The spin of four strongly repelling electrons on an eight-dot piece of the triangular lattice

The dots, with one orbital each, lie on a triangular grid:

 1   2   3   4   5
   6   7       8

The 11 nearest-neighbour bonds are 1–2–3–4–5, 6–7, 1–6, 2–6, 2–7, 3–7, 4–8 and 5–8. The Hamiltonian is H = −t Σ hᵢⱼ + U Σ nᵢ↑nᵢ↓, where hᵢⱼ = Σσ (c†ᵢσ cⱼσ + h.c.) hops along a bond. Here t = 1, so energies are in units of t.

This finite Hubbard model holds four electrons, and E(S) is its lowest energy with total spin S. Which spin does the ground state have at large U, and from which U on can that be proved?

Each U that suffices for the proof is rounded up, as are bounds marked ≤. Ratios come from the printed numbers.

The one-electron levels are −3.0064, −2.0932, −0.6734, 0.3200, 1 (twice), 1.5494 and 1.9035. The fully polarized state fills the lowest four, for an energy of −5.4530 at any U. Let T be the hopping, P project on states with no doubly occupied dot, and Q = 1 − P. At U = ∞ only PTP is left.

S | multiplets in P | in Q | lowest of T | lowest of PTP
0 | 140 | 196 | −10.1992 | −6.6853
1 | 210 | 168 | −8.7794 | −6.3075
2 | 70 | 0 | −5.4530 | −5.4530

The singlet wins at U = ∞, and since that state feels no repulsion, its energy E* ≈ −6.6853 is an upper bound at every U. For another spin, let γ be the height of PTP above E*, and κ the depth of T below E*, so that Q(H − E*)Q ≥ U − κ. With B = QTP, the Schur complement shows that this spin lies above E* once U > κ + ‖B(PTP − E*)⁻¹B†‖, and more crudely once U > κ + ‖B‖²/γ. For S = 1 the crude value is about 2.0941 + 13.65/0.3778. Keeping all of QHQ gives the exact U at which the spin passes E*. Each value is rounded up and verified (0.1 s in all), and covers every larger U. S = 2 has no states in Q, and stays above E*.

S | κ | γ | ‖B‖² | U that suffices: crude | with the resolvent | with all of QHQ
1 | 2.0941 | 0.3778 | 13.65 | 38.3 | 32.2 | 26.8

So the ground state is a singlet for every U ≥ 26.8. The crude test asks for 1.43 times that, and the resolvent for 1.20 times. The singlet's own energy is lower at finite U, and an upper bound found at one U holds for all smaller U. Using it in place of E* extends the proof a step at a time.

from U | E(0) ≤ | first other spin to reach it | proved down to U
26.8 | −7.2261 | 1 | 8.98
8.98 | −7.9902 | 1 | 2.82
2.82 | −9.0627 | none | 0

Together these prove S = 0 for all U ≥ 0. Uncertified values of E(S) − E*, for the spins that depend on U, are:

U | S = 0 | S = 1
1 | −3.030 | −1.761
2 | −2.640 | −1.488
5 | −1.858 | −0.934
10 | −1.210 | −0.473
20 | −0.699 | −0.111
50 | −0.304 | 0.166
100 | −0.156 | 0.269

Other electron numbers N < 8 go the same way.

N | E* | other S | κ | γ | ‖B‖² | U with the resolvent | with all of QHQ
2 | −5.1538 (S = 0) | 1 | −0.0542 | 0.0542 | 0.00 | 0 | 0
3 | −6.4813 (S = 1/2) | 3/2 | −0.7083 | 0.7083 | 0.00 | 0 | 0
5 | −6.1159 (S = 1/2) | 3/2 | 2.3435 | 0.8121 | 13.65 | 17.4 | 12.5
5 | the same | 5/2 | −1.6629 | 1.6629 | 0.00 | 0 | 0
6 | −4.7991 (S = 0) | 1 | 5.7535 | 0.0986 | 22.28 | 221 | 214
6 | the same | 2 | 2.6603 | 0.5375 | 13.62 | 26.2 | 21.1
6 | the same | 3 | −1.3461 | 1.3461 | 0.00 | 0 | 0
7 | −2.6991 (S = 1/2) | 3/2 | 6.8535 | 0.0371 | 20.93 | 447 | 439
7 | the same | 5/2 | 3.7603 | 0.1470 | 13.18 | 91.1 | 85.9
7 | the same | 7/2 | −0.7955 | 0.7955 | 0.00 | 0 | 0